Is there a gap in a qubit chain with the move 011 ↔ 111?

Each site of an infinite chain has the states |0⟩, |1⟩, and H = Σhᵢ, where hᵢ acts on 3 consecutive sites as 2P₁ + P₂, with orthogonal projectors on
P₁: 2|011⟩ + 3|111⟩
P₂: the span of |010⟩, |100⟩, |101⟩
Bound Δ, the infimum of the positive spectrum over all finite defects and domain walls between zero-energy states.

All bounds are rounded outwards (lower ones down, upper ones up). The percentage width comes from the printed bounds, as does the percentage after “at least”, which is rounded down.

Up to period 3, the repeating pattern on which no term acts is 0.

Upper bounds. H maps a finite defect in such patterns only to other shapes and positions of it, and any positive level among these is at least Δ. A search of hundreds of defects for low levels gave these examples:
- …000 1 000… cannot move. On it H = 2.
- …000 11 000… reaches more than 1000 shapes. Keeping 3, 10, 40, 200, 1000 of them, always adding the narrowest neighbour (widths up to 4, 6, 8, 10, 12), and minimizing ⟨H²⟩/⟨H⟩, which ignores zero modes, gives Δ ≤ 1.123, 1.08453, 1.08434, 1.08434, 1.08434.

On 4 sites, h₁+h₂ splits the strings on which it acts into connected classes:
0010 (and 4 more with this spectrum): 1
0011 0111 1011 1111: [[8,12,0,0], [12,26,0,12], [0,0,21,12], [0,12,12,36]]/13, characteristic polynomial 2197x⁴ − 15379x³ + 32110x² − 20280x + 1152, eigenvalues 0.0629, 1.03, 2.16, 3.75
0100 (and 2 more with this spectrum): 2
0110 1110: [[8,12], [12,18]]/13, eigenvalues 0, 2

On 5 sites, h₁+h₂+h₃ has these classes:
00010 (and 4 more with this spectrum): 1
00011 00111 01011 01111 10011 10111 11011 11111: [[8,12,0,0,0,0,0,0], [12,26,0,12,0,0,0,0], [0,0,34,12,0,0,0,0], [0,12,12,44,0,0,0,12], [0,0,0,0,21,12,0,0], [0,0,0,0,12,39,0,12], [0,0,0,0,0,0,21,12], [0,0,0,12,0,12,12,54]]/13, eigenvalues 0.0831, 0.986, 1.31, 1.67, …
00100 (and 5 more with this spectrum): 2
00110 01110 10110 11110: [[8,12,0,0], [12,26,0,12], [0,0,21,12], [0,12,12,36]]/13, characteristic polynomial 2197x⁴ − 15379x³ + 32110x² − 20280x + 1152, eigenvalues 0.0629, 1.03, 2.16, 3.75
01010 (and 2 more with this spectrum): 3
01100 11100 (and 1 more with this spectrum): [[21,12], [12,31]]/13, eigenvalues 1, 3

A short certificate, checked exactly, is M = 0.75{h₁,h₂} + 0.1{h₂,h₃} + 0.15{h₃,h₄} + 0.6{h₁,h₃} + 0.4{h₂,h₄} + {h₁,h₄} + ΣᵢΣ_P aᵢ(P) g(P) Pᵢ ≥ 0, where h = Σg(P) P:
projector | g | a₁, a₂, a₃, a₄ | g − Σa
P₁ | 2 | −0.07, 0.85, 0.6, 0.12 | 0.5
P₂ | 1 | 0.15, 0.33, 0.01, 0.01 | 0.5
The anticommutators have total weight 1 at each distance up to 3, as in H², and farther terms commute and have products ≥ 0. So the translates of M add up to at most H² − 0.5H, and Δ ≥ 0.5.

Lower bounds. Let εₘ be the least nonzero level of m consecutive terms with open ends. Terms more than 2 apart commute, so their products are ≥ 0, and ‖h‖ ≤ 2. Squaring the block and adding its translates, as Knabe did, then gives Δ ≥ (mεₘ − 2² × 2)/(m − 2), which no length below makes positive. More flexibly, a semidefinite program makes Σᵢⱼhᵢhⱼ/(m − |i − j|) − γΣhᵢ/m + Y⊗1 − 1⊗Y ≥ 0 on the block, where Y acts on the excited states of m − 1 terms, within each class of strings that they connect. Over all translates Y cancels and only distant products are missing, so H² ≥ γH and Δ ≥ γ.
m | largest matrix | εₘ ≥ | in the class of | unknowns in Y | γ | seconds
3 | 8 | 0.0628 | 00110 | 19 | 0.603 | 0.04
4 | 16 | 0.0830 | 000110 | 66 | 1.055 | 0.08
5 | 32 | 0.0842 | 0000110 | 225 | 1.0827 | 0.2
6 | 64 | 0.0843 | 00000110 | 821 | 1.08423 | 0.5
7 | 128 | 0.0843 | 000000110 | – | not run | 0.06
8 | 256 | 0.0843 | 0000000110 | – | not run | 0.1

What mattered at m = 6. Each version of that inequality is limited by a worst block state (uncertified), whose products at distance 0, 1, … add up to about the best γ, in units of its energy. With Y = 0 it has ≈0, 1, 12, 50, 37, ≈0% of its energy on successive terms, whereas Y forces equal shares.
version | % of its energy in the leading parts of h | products by distance | γ
Y = 0 | P₁: 90, P₂: 10 | 1.904, −2.210, 0.017, 0.023, 0.001, ≈0 | none
no products beyond distance 2 | P₂: 93, P₁: 7 | 1.070, −0.129, 0.030 | 0.970
full | P₂: 93, P₁: 7 | 1.070, −0.145, 0.059, 0.078, 0.020, 0.001 | 1.08423

So 1.08423 ≤ Δ ≤ 1.08434, a width of 0.010% of the upper bound. The level ε₈ ≤ 0.0844, with ≈0, ≈0, <1, 1, 12, 50, 37, ≈0% of its energy on successive terms, lies at least 92% below Δ: the ends put it inside the bulk gap.